Ground-space overlaps and the gap of a 4-state chain with a matrix-product ground state

On an infinite chain with the states |0⟩, |1⟩, |2⟩, |3⟩, Ω has amplitudes ⋯A(s₁)A(s₂)⋯, where
A(0) = [[0,1], [−1,−2]]
A(1) = [[1,0], [1,0]]
A(2) = [[3,1], [0,−2]]
A(3) = [[0,1], [1,1]]
In H = Σhᵢ, each h projects 2 adjacent sites on the kernel of their density matrix in Ω. Bound the bulk gap Δ.

All bounds are rounded outwards (lower ones down, upper ones up). Percentages come from the printed bounds.

The entries of A(s₁)A(s₂) give the 2-site states that occur in Ω:
(1,1): −|00⟩ + |01⟩ + |03⟩ + |11⟩ + 3|12⟩ − |20⟩ + 4|21⟩ + 9|22⟩ + |23⟩ − |30⟩ + |31⟩ + |33⟩
(1,2): −2|00⟩ − 2|02⟩ + |03⟩ + |10⟩ + |12⟩ + |13⟩ + |20⟩ + |22⟩ + 4|23⟩ − 2|30⟩ − 2|32⟩ + |33⟩
(2,1): 2|00⟩ − 3|01⟩ − 3|02⟩ − 2|03⟩ + |11⟩ + 3|12⟩ + 2|20⟩ − 2|21⟩ − 2|23⟩ − |30⟩ + 2|31⟩ + 3|32⟩ + |33⟩
(2,2): 3|00⟩ + 3|02⟩ − 3|03⟩ + |10⟩ + |12⟩ + |13⟩ + 4|20⟩ + 4|22⟩ − 2|23⟩ − |30⟩ − |32⟩ + 2|33⟩
They span 4 of 16 dimensions. Products of length 1 span all 2×2 matrices and 2 sites have exactly 4 zero-energy states. So on any longer stretch those differ only by their end indices, and Ω is the infinite chain's only one.

Lower bounds. Let εₘ be the least nonzero level of m consecutive terms with open ends. Terms more than 1 apart commute, so their products are ≥ 0, and ‖h‖ ≤ 1. Squaring the block and adding its translates, as Knabe did, then gives Δ ≥ (mεₘ − 1)/(m − 1), which no length below makes positive. A semidefinite program also finds a γ for which H² − γH splits into positive m-term pieces and positive distant products, so Δ ≥ γ.
m | largest matrix | εₘ ≥ | unknowns in the program | γ | seconds
2 | 64 | 0.0848 | 78 | fails (≈ −0.16) | 0.06
3 | 256 | 0.0893 | 1830 | 0.0744 | 5
4 | 1024 | 0.0802 | – | not run | 1

The transfer map E(X) = ΣA(s)XA(s)ᵀ is [[10,3,3,3], [1,−6,0,−3], [1,0,−6,−3], [3,3,3,9]] on X₁₁,X₁₂,X₂₁,X₂₂. From (x + 6)(x − 12)(x² − x − 33) = 0 its top eigenvalue is λ = 12, with left eigenvector L = [[4,1], [1,2]] and right R = [[12,−1], [−1,10]]. The next in modulus is 6.27, so the correlation length is 1.54.

Inner products of n-site ground states are entries of Eⁿ:
E²: [[115,21,21,39], [−5,30,−6,−6], [−5,−6,30,−6], [63,18,18,72]]
E³: [[1309,336,336,570], [−44,−213,3,−141], [−44,3,−213,−141], [882,297,297,729]]
E⁴: [[15472,3621,3621,7041], [−1073,723,−573,−771], [−1073,−573,723,−771], [11601,3051,3051,7425]]
They fix δ = ‖G_XY G_YZ − G_XYZ‖, where G projects on the zero-energy states of adjacent stretches X, Y, Z. Following Fannes, Nachtergaele and Werner, cover the chain by blocks XY of m terms, s = |X| = |Z| sites apart. Each is at least εₘ(1 − G), and those projectors add up to an operator with gap at least 1 − 2δ. Averaging over the s placements gives Δ ≥ (s/m)εₘ(1 − 2δ):
2+1+2 sites: δ ≤ 0.819, no bound
2+2+2 sites: δ ≤ 0.329, Δ ≥ (2/3)·0.0893·0.342 ≥ 0.0203
3+2+3 sites: δ ≤ 0.318, Δ ≥ (3/4)·0.0802·0.364 ≥ 0.0218
Nachtergaele's martingale method instead sorts an excitation by the leftmost site Z at which it leaves the ground space. If YZ has n sites and m terms, X is infinite and δ√n < 1, then Δ ≥ εₘ(1 − δ√n)²/m:
∞+2+1 sites: δ ≤ 0.29, δ√3 ≤ 0.503, Δ ≥ 0.0848·0.497²/2 ≥ 0.0104
∞+3+1 sites: δ ≤ 0.185, δ√4 ≤ 0.37, Δ ≥ 0.0893·0.63²/3 ≥ 0.0118
∞+4+1 sites: δ ≤ 0.0839, δ√5 ≤ 0.188, Δ ≥ 0.0802·0.812²/4 ≥ 0.0132

One site has density matrix [[98,−35,35,−28], [−35,96,181,28], [35,181,500,14], [−28,28,14,98]]/792. A single mode Σₓe^(ikx)(Oₓ − ⟨O⟩)Ω is orthogonal to Ω, so Δ is at most its energy f/S, where f and S are the Fourier sums over all x of ⟨O₀†HOₓ⟩ and of the connected Cₓ = ⟨O₀†Oₓ⟩. Cₓ and S come from unrounded values. The 9 best distinct bounds from the |s⟩⟨t|, with k the best multiple of π/2 or π/3 for each O:
O | ⟨O⟩ | C₀, C₁, C₂ | f | k | S | Δ ≤
|0⟩⟨0| | 49/396 | 0.108, 149/9801, 0.0103 | 0.1261 + 0.005699 cos k | 0 | 0.1790 | 0.737
|0⟩⟨2| | 35/792 | 0.629, −0.000269, 0.0152 | 0.710 − 0.0242 cos k | 0 | 0.673 | 1.02
|0⟩⟨3| | −7/198 | 0.122, 0.00285, −0.00534 | 0.141 + 0.0233 cos k | 2π/3 | 0.126 | 1.03
|2⟩⟨0| | 35/792 | 0.122, −0.000269, 0.0152 | 0.0908 − 0.00163 cos k | 0 | 0.166 | 0.538
|2⟩⟨1| | 181/792 | 0.0690, −0.000671, 0.0108 | 0.0501 + 0.00596 cos k | π | 0.0964 | 0.458
|2⟩⟨2| | 125/198 | 0.233, 0.0417, 0.0173 | 0.261 + 0.0124 cos k | 0 | 0.394 | 0.694
|2⟩⟨3| | 7/396 | 0.123, −0.0410, 0.0313 | 0.0753 − 0.00461 cos k | π | 0.318 | 0.252
|3⟩⟨1| | 7/198 | 0.120, −0.00241, −0.00182 | 0.1468 + 0.03614 cos k | π | 0.1233 | 0.898
|3⟩⟨2| | 7/396 | 0.631, −0.0410, 0.0313 | 0.7899 + 0.2019 cos k | π | 0.8256 | 0.713
Optimizing a plane wave of one tensor that replaces the A's on 1, 2, 3, 4 sites (12, 48, 192, 768 parameters, 4 s) gives Δ ≤ 0.110, 0.101, 0.0992, 0.0987 at k = π.

So 0.0744 ≤ Δ ≤ 0.0987, a width of 25% of the upper bound. Overlapping blocks reach 22% of the upper bound, and the martingale method 13%.